Lehmann's bounds on two ¹Σg⁺ levels of two electrons on two charges 5/4 at R = 0.8 bohr

Two electrons move in the continuum around fixed point charges: X(1) and X(2) are a distance R apart, where R = 0.8. In atomic units Ĥ = h₁ + h₂ + 1/r₁₂, with h = −∇²/2 − (5/4)/r_X(1) − (5/4)/r_X(2). Energies omit the Coulomb energy among the centres, (25/16)/0.8 ≈ 1.953. The point group is D∞h, of whose rotations about the z axis only multiples of 45° are used to sort the states. In the sector ¹Σg⁺ (totally symmetric), the levels are E₀ ≤ E₁ ≤ …, with each multiplet counted once. Enclose the lowest few together.

Energy bounds are rounded outwards (lower ones and ρ down, upper ones up), and certified gaps are rounded up. The height above E₀ and its percentage come from the printed bounds.

The states of h below −0.162 are counted by the eigenvalues above 1 of its Birman–Schwinger kernel. Expanding that in 1300 Sturmians, with a bound on the rest, shows that eigenvalue number 31 is at most 0.902, so there are only 30: 6×σg + 4×σu + 4×πu + 2×πg + 2×δg + δu + φu. Gaussian orbitals |i⟩ approximate those, and 2×σu + 2×πu + 3×σg + δg + πg more, marked °, allow for correlation. Bounds on their residuals prove h ≥ Σ eᵢ|i⟩⟨i| − 0.162(1 − P), where P projects on all 43. These are the main ones used below, with their radius about the centre of charge and their e:

orbital | √⟨r²⟩ | e
1σg | 0.935 | −2.2685
2σg | 3.05 | −0.6609
3σg | 4.4 | −0.3519
4σg | 6.4 | −0.3101
5σg | 8.9 | −0.1974
6σg | 11 | −0.1794
7σg° | 6.1 | −0.0321

Without repulsion a configuration has its bare energy, the sum of its e. A state with an electron outside P is only known to lie above −2.2685 − 0.162 = −2.4305, a ceiling on every bound from these orbitals. Bazley's projection restores part of the repulsion: by Cauchy–Schwarz, 1/r₁₂ is at least the operator that is (Q r₁₂ Q)⁻¹ on a set Q of configurations and 0 elsewhere, so that replacement lowers every level.

Alone in Q, a configuration is lifted by 1/⟨r₁₂⟩, which is less than its true ⟨1/r₁₂⟩, while the others stay at their bare energies. The lowest few are:

sector | configuration | bare | ⟨r₁₂⟩ | bare + 1/⟨r₁₂⟩ | ⟨1/r₁₂⟩
¹Σg⁺ | (1σg)² | −2.2685 − 2.2685 = −4.5370 | 1.195 | −3.70 | 1.11
¹Σg⁺ | 1σg 2σg | −2.2685 − 0.6609 = −2.9294 | 2.944 | −2.59 | 0.474
¹Σg⁺ | 1σg 3σg | −2.2685 − 0.3519 = −2.6204 | 4.207 | −2.38 | 0.285
¹Σg⁺ | 1σg 4σg | −2.2685 − 0.3101 = −2.5786 | 6.107 | −2.41 | 0.229
¹Σg⁺ | 1σg 5σg | −2.2685 − 0.1974 = −2.4659 | 8.348 | −2.35 | 0.160
¹Σg⁺ | 1σg 6σg | −2.2685 − 0.1794 = −2.4479 | 10.49 | −2.35 | 0.135
¹Σg⁺ | 1σg 7σg° | −2.2685 − 0.0321 = −2.3006 | 4.874 | −2.10 | 0.369

That projection supplies a ρ ≤ Eₙ. Take the lowest n Ritz functions ψ of K correlated Gaussians, with upper bounds λ and residuals r = (Ĥ − λ)ψ. If their matrix of (Ĥ − x)(Ĥ − ρ) has k negative eigenvalues, then at least k levels lie between x and ρ, so Eₙ₋ₖ > x. That is Lehmann's bound. Even with half its kinetic energy, h is certified to stay above −3.5. So with T the electrons' kinetic energy and any s > 0, Ĥ + c ≥ (T + s)/2 for c = 7 + s/2. Dividing the product by Ĥ + c gives a weighted bound, in which (ρ + c)μ takes the place of ‖r‖² when x is near λ, for a certified μ ≥ 2⟨r|(T + s)⁻¹|r⟩. For comparison, "one by one" estimates the gap from applying that to single functions from the top down, each taking as its ρ the better of the result for the level above and Bazley's bound on it.

¹Σg⁺ has 9·10/2 (σg⊗σg) + 6·7/2 (σu⊗σu) + 6·7/2 (πu⊗πu) + 3·4/2 (πg⊗πg) + 3·4/2 (δg⊗δg) + 1·2/2 (δu⊗δu) + 1·2/2 (φu⊗φu) = 101 configurations. With Q made from the lowest orbitals:

orbitals | size of Q | E₀ ≥ | E₁ ≥ | E₂ ≥
1 | 1 | −3.6999 | −2.9294 | −2.6204
2 | 2 | −3.6935 | −2.9294 | −2.6204
4 | 3 | −3.6892 | −2.9294 | −2.6204
5 | 5 | −3.6727 | −2.6204 | −2.5786
7 | 10 | −3.6707 | −2.5786 | −2.5654
13 | 14 | −3.6691 | −2.5786 | −2.5653
17 | 30 | −3.6643 | −2.5664 | −2.4479
30 | 49 | −3.6620 | −2.5654 | ceiling
36 | 69 | −3.6418 | −2.5594 | ceiling
43 | 101 | −3.5722 | −2.5455 | ceiling

Take n = 2, ρ = −2.431, s = 2 and c = 8. In brackets is each Ritz value's gap to its weighted lower bound, with both rounded outwards:

K | λ₀ | λ₁ | seconds
8 | −3.525 (0.133) | −2.531 (0.889) | 0.5
16 | −3.534 (0.021) | −2.5395 (0.0983) | 1.0
32 | −3.5364 (0.0022) | −2.5403 (0.0178) | 2.1
64 | −3.53657 (0.00016) | −2.5404 (0.0014) | 5.7
128 | −3.536586 (0.000012) | −2.54048 (0.00013) | 17
256 | −3.5365869 (0.0000024) | −2.540488 (0.000020) | 59

At K = 256, the certified gaps compare with the estimates from the matrix's diagonal alone:

level | ‖r‖²/(ρ − λ) | unweighted gap | μ(ρ + c)/(ρ − λ) | weighted gap | one by one
E₀ | 0.0261/1.1055869 ≈ 0.024 | 0.024 | 4.49×10⁻⁷·5.569/1.1055869 ≈ 2.3×10⁻⁶ | 0.0000024 | 2.5×10⁻⁶
E₁ | 0.0247/0.109488 ≈ 0.23 | 0.23 | 3.72×10⁻⁷·5.569/0.109488 ≈ 1.9×10⁻⁵ | 0.000020 | 1.9×10⁻⁵

level | leading configurations (uncertified) | best enclosure | height above E₀
E₀ | (1σg)² 95% | [−3.5365893, −3.5365869] | —
E₁ | 1σg 2σg 72%, 1σg 4σg 24% | [−2.540508, −2.540488] | [0.9960789, 0.9961013] (±0.0011%)